Weighted clusters for the spin-1 bilinear-biquadratic model on the diamond-decorated body-centred cubic lattice, J = (1, 1), b = 1.5

Spins 1 sit on the infinite body-centred cubic lattice with every bond replaced by a bonded pair of sites, each joined to both its ends. Its 3D cell has nine sites (A, B1 to B8), and B1(1,0,0) is B1 shifted by (1,0,0) cells. Each cell's 20 bonds form two symmetry classes:
class 1, J₁ = 1: A–B1, A–B1(1,0,0), A–B2, A–B2(−1,−1,−1), A–B3, A–B3(0,0,1), A–B4, A–B4(0,1,0), A–B5, A–B5(0,0,1), A–B6, A–B6(0,1,0), A–B7, A–B7(1,0,0), A–B8, A–B8(−1,−1,−1) (making a connected net)
class 2, J₂ = 1: B1–B7, B2–B8, B3–B5, B4–B6 (making dimers)
H = Σ J [Sᵢ·Sⱼ + b (Sᵢ·Sⱼ)²] counts each bond once, with b = 1.5 and ħ = 1. Bound the ground-state energy per site, e.

Bounds are rounded outwards (lower ones down, upper ones up). Gaps and percentages come from the printed numbers.

Let c₁, c₂ be the means of ⟨S·S⟩ over each class and q₁, q₂ those of ⟨(S·S)²⟩ over each class. Then e = (16/9)c₁ + (4/9)c₂ + (8/3)q₁ + (2/3)q₂. One bond has S·S = −2, −1, 1 at total spin 0, 1, 2, with levels 4, 0.5, 2.5. Term by term, e ≥ (20/9) × 0.5 > 1.1111.

Any state bounds e from above. These repeat a unit along the given cell vectors, perhaps with commuting or disjoint gates on top, so that interval arithmetic can evaluate them on the infinite lattice.
optimized unit | repeated by | e ≤
nine unentangled spins | (1,0,0) (0,1,0) (0,0,1) | 3.3334
one 9-site cluster | (1,0,0) (0,1,0) (0,0,1) | 2.8104
one 9-site cluster joined by one 3-site gate | (1,0,0) (0,1,0) (0,0,1) | 2.7926

For Anderson's cluster bound, spread one cell's total couplings, 16 for c₁, 4 for c₂, 24 for q₁ and 6 for q₂, over the matching terms in a cluster, to make an operator W. Averaged over its symmetry copies, ⟨W⟩ = 9e in the ground state, so e ≥ λ/9 for its lowest eigenvalue λ. The weights can be tuned, and other terms added with weights that cancel over equivalent places, since neither changes that average. These are six of 32 clusters tried with tuned weights, each the best trade-off of bound and simplicity in its size range, except V, picked as a weaker contrast:
I, a class-2 bond with its two neighbours: B1, B7, A, A(−1,0,0)
II, a triangle with two of its 15 neighbours: A, B1, B7, B1(1,0,0), B7(1,0,0)
III, A with six of its 16 neighbours: A, B1, B7, B1(1,0,0), B3, B4, B8
IV, a class-1 bond with six of its 16 neighbours: A, B1, B3(0,0,1), B4(0,1,0), B8(−1,−1,−1), B5(0,0,1), B6(0,1,0), B2(−1,−1,−1)
V, a class-2 bond with its two neighbours and four further sites: B1, B7, A, A(−1,0,0), B1(1,0,0), B1(−1,0,0), B7(1,0,0), B7(−1,0,0)
VI, A with nine of its 16 neighbours: A, B1, B7, B1(1,0,0), B2, B5, B6, B3, B4, B8

The table has certified lower bounds on e, with the number of free weights in brackets. The gap is from a row's best bound to the best trial state's energy, relative to 1.6518, that state's depth below the infinite-temperature energy 40/9.
cluster | sites | bonds by class | equal weights | tuned weights | added pair terms | added four-site terms | gap | seconds
I | 4 | 4+1 | 2.0836 | none free | none free | none free | 43% | <0.1
II | 5 | 4+2 | 2.0836 | none free | none free | none free | 43% | <0.1
III | 7 | 6+1 | 2.2962 | 2.2962 (6) | 2.3172 (8) | 2.3212 (10) | 29% | 0.3
IV | 8 | 7+3 | 2.3951 | 2.3998 (4) | 2.3998 (6) | 2.3998 (14) | 24% | 0.5
V | 8 | 8+3 | 2.1441 | 2.2041 (4) | none free | 2.2041 (7) | 36% | 0.6
VI | 10 | 9+4 | 2.5071 | 2.5109 (10) | 2.5109 (20) | not run | 17% | 13
On VI, tuned weights close 1.3% of the gap from 2.5071 and added pair terms none. The 7 sites of III beat the 8 of V by 0.1171.

Number the sites of VI from 1 to 10. Each row's terms share its weight evenly.
for | terms | equal weight | mean in a ground state of that W | tuned weight
c₁ | 1–2 | 16/9 | −0.237 | 1.7
c₁ | 1–3 | 16/9 | −0.237 | 1.7
c₁ | 1–4 | 16/9 | −0.170 | 2.2
c₁ | 1–5, 1–6, 1–7 | 16/3 | −0.237 | 5.2
c₁ | 1–8, 1–9, 1–10 | 16/3 | −0.237 | 5.2
c₂ | 2–3 | 1 | −1.000 | 1
c₂ | 5–10, 6–8, 7–9 | 3 | −1.000 | 3
q₁ | 1–2 | 8/3 | 1.011 | 2.9
q₁ | 1–3 | 8/3 | 1.011 | 2.9
q₁ | 1–4 | 8/3 | 1.000 | 0.6
q₁ | 1–5, 1–6, 1–7 | 8 | 1.011 | 8.8
q₁ | 1–8, 1–9, 1–10 | 8 | 1.011 | 8.8
q₂ | 2–3 | 1.5 | 1.000 | 1.5
q₂ | 5–10, 6–8, 7–9 | 4.5 | 1.000 | 4.5
Equal weights let c₁ be −0.237 on 1–3 but −0.170 on the equivalent 1–4. Tuning gives these two terms the weights 1.7 and 2.2, and both means become −0.227 in a mixture of the tuned W's lowest states. For total Sᶻ = 0, 1, 2, 3, 4, W's lowest levels are 22.5975, 22.5975, 22.6161, 23.8359, 23.8359, and no other sector goes below the least of them. With these rounded weights, interval Cholesky factorization proves W ≥ 22.5974, so e ≥ 2.5108. The table's 2.5109 comes from a separate certificate, with the weights tuned to seven decimals.

The best lower bound is the table's entry for VI with tuned weights, whose certificate isn't printed. So 2.5109 ≤ e ≤ 2.7926, which is 0.5408 to 0.8225 below the unentangled state's 3.3334.
uncertified mean | optimum of cluster VI | best trial state | difference × coefficient in e
c₁ | −0.2272 | −0.1014 | 0.2236
c₂ | −1.0000 | −1.0000 | 0.0000
q₁ | 1.0097 | 1.0315 | 0.0581
q₂ | 1.0000 | 1.0000 | 0.0000
The last column adds up to 0.2817, which is cluster VI's gap.

Retuning cluster IV, without added terms, at other values of b gives these bounds, beside its uncertified means:
b | e ≥ | c₁ | c₂ | q₁ | q₂
0 | −1.6235 | −0.86 | −0.23 | 1.80 | 1.00
0.5 | −0.1039 | −0.62 | −1.00 | 1.37 | 1.00
1 | 1.2722 | −0.50 | −1.00 | 1.22 | 1.00
2 | 3.5179 | −0.28 | −1.00 | 1.01 | 1.00
2.5 | 4.6337 | −0.28 | −1.00 | 1.00 | 1.00
3.5 | 6.8626 | −0.28 | −1.00 | 1.00 | 1.00
Used as a trial state at another b, the original ground state has energy e + ((16/9)q₁ + (4/9)q₂)(b − 1.5), which can't be below that row's bound. Since e ≤ 2.7926, b = 0.5 gives (16/9)q₁ + (4/9)q₂ ≤ (−0.1039 − 2.7926)/(−1) ≤ 2.897.